Ground-state bootstrap of a Kerr oscillator with three-photon driving

A bosonic mode a has, with no cut-off on the number of quanta,
  H = 0.25a†³a³ − a†²a² − 4a†a − 0.25(a†³ + a³).
Bound its lowest eigenvalue E₀ on both sides.

Bounds, including derived ones, are rounded outwards (lower ones down, upper ones up). Widths and growth factors come from the printed numbers, and keep two significant digits.

H conserves a†a modulo 3. Means are taken in a ground state, averaged over all phase rotations that fix H and complex conjugation, so they are real. The equation of motion is
  [a, H] = 0.75a†²a³ − 2a†a² − 0.75a†² − 4a
For y(m, n) = ⟨a†ᵐaⁿ⟩, stationarity is the recursion
  0.75(m − n) y(m + 2, n + 2) + 0.25(m − n)(3m + 3n − 11) y(m + 1, n + 1) + 0.75n y(m + 2, n − 1) − 0.75m y(m − 1, n + 2) + 0.25(m − n)(m² + mn + n² − 7m − 7n − 10) y(m, n) + 0.75n(n − 1) y(m + 1, n − 2) − 0.75m(m − 1) y(m − 2, n + 1) + 0.25n(n − 2)(n − 1) y(m, n − 3) − 0.25m(m − 2)(m − 1) y(m − 3, n) = 0
Some of its first cases, as ⟨[O, H]⟩ = 0, are
  O = a³: 2.25⟨a†²a⁵⟩ − 1.5⟨a†a⁴⟩ − 2.25⟨a†²a²⟩ − 16.5⟨a³⟩ − 4.5⟨a†a⟩ − 1.5 = 0
  O = a†a⁴: 2.25⟨a†³a⁶⟩ + 3⟨a†²a⁵⟩ + 0.75⟨a⁶⟩ − 3⟨a†³a³⟩ − 18⟨a†a⁴⟩ − 9⟨a†²a²⟩ − 6⟨a†a⟩ = 0
No operator lowers the ground energy, so ⟨O†[H, O]⟩ ≥ 0:
  O = a: −0.75⟨a†³a³⟩ + 2⟨a†²a²⟩ + 0.75⟨a³⟩ + 4⟨a†a⟩ ≥ 0
  O = a†: 0.75⟨a†³a³⟩ + 0.25⟨a†²a²⟩ − 0.75⟨a³⟩ − 8⟨a†a⟩ − 4 ≥ 0
  O = a†a: 2.25⟨a³⟩ ≥ 0
  O = a²: −1.5⟨a†⁴a⁴⟩ + 2.5⟨a†³a³⟩ + 1.5⟨a†a⁴⟩ + 10⟨a†²a²⟩ + 1.5⟨a³⟩ ≥ 0
  O = a†²: 1.5⟨a†⁴a⁴⟩ + 9.5⟨a†³a³⟩ − 1.5⟨a†a⁴⟩ − 7⟨a†²a²⟩ − 4.5⟨a³⟩ − 55⟨a†a⟩ − 20 ≥ 0

For a short certificate, H equals −26.9 + Σ v†Gv, where the positive pivots of G's Gaussian elimination show that it is a sum of squares:
  v = (a³, a†a, 1), G = [0.006, 0.06739, −0.39652; 0.06739, 0.776, −4.55616; −0.39652, −4.55616, 26.86234], pivots ≈ 0.0060, 0.019, 0.11
    v†Gv = 0.006a†³a³ + 0.06739(a†⁴a + a†a⁴) + 0.776a†²a² − 0.39652(a†³ + a³) − 8.33632a†a + 26.86234
  v = (a†a², a†², a), G = [0.244, −0.06739, −1.019415; −0.06739, 0.01883, 0.2813; −1.019415, 0.2813, 4.261], pivots ≈ 0.24, 2.2×10⁻⁴, 0.0017
    v†Gv = 0.244a†³a³ − 0.06739(a†⁴a + a†a⁴) − 1.776a†²a² + 0.14652(a†³ + a³) + 4.33632a†a + 0.03766
So E₀ ≥ −26.9.

By themselves, squares O†O with O above degree 3 add nothing, since their leading terms can't cancel. They count in the rows that impose both ⟨O†O⟩ ≥ 0 and ⟨O†[H, O]⟩ ≥ 0. The table has the least and greatest ⟨H⟩ that the constraints allow, for all O up to a degree, from exactly checked semidefinite duals. The width between them is relative to 5.92, the best upper bound's gain over the best coherent state, whose energy is about −20.281.

constraints | free moments | lower | upper | width | seconds
squares only | 6 | −26.77 | none | — | 0.02
both, degree 3 | 9 | −26.77 | −14.19 | 2.1 | 0.06
both, degree 4 | 11 | −26.48 | −20.21 | 1.1 | 0.07
both, degree 5 | 13 | −26.39 | −25.52 | 0.15 | 0.1
both, degree 6 | 16 | −26.39 | −25.66 | 0.12 | 0.2
both, degree 7 | 18 | −26.20005439 | −25.88 | 0.054 | 0.3
both, degree 8 | 20 | −26.20005439 | −26.20005438 | 1.7×10⁻⁹ | 0.7

A trial state with 70 oscillator states gives E₀ ≤ −26.20005438. With constraints left out at degree 7, each bound's distance from the opposite end of the best interval, [−26.20005439, −26.20005438], grows by the factor in brackets:

restriction | lower | upper
O above degree 3 only annihilates | −26.55 (×3.5×10⁷) | −15.87 (×32)
O above degree 3 has at most one creation operator | −26.40 (×2.0×10⁷) | −17.20 (×28)
⟨O†[H, O]⟩ ≥ 0 only to degree 6, stationarity kept | −26.200135 (×8100) | −25.79 (×1.3)
⟨O†O⟩ only to degree 6 | −26.20099 (×94000) | −25.77 (×1.3)

With ⟨H⟩ at most the trial state's energy, the constraints bound other means, beside uncertified values.

mean of | certified at degree 7 | an optimum with squares only
a†a | [5.08716, 5.08717] | 5.38
a†²a² | [21.29211, 21.29212] | 24.03

The best coherent state, rounded to a = 2.1, gives E₀ ≤ −20.277. On the Fock states |2⟩, |5⟩, |8⟩, |11⟩,
  H = [−10, −0.5√15, 0, 0; −0.5√15, −25, −√21, 0; 0, −√21, −4, −0.75√110; 0, 0, −0.75√110, 93.5],
and the vector (0.12, 1, 0.21, 0.01) gives E₀ ≤ −26.1983. The ratio ⟨a†²a²⟩/⟨a†a⟩² is in [0.8227, 0.8228], so the number distribution is narrower than Poisson's.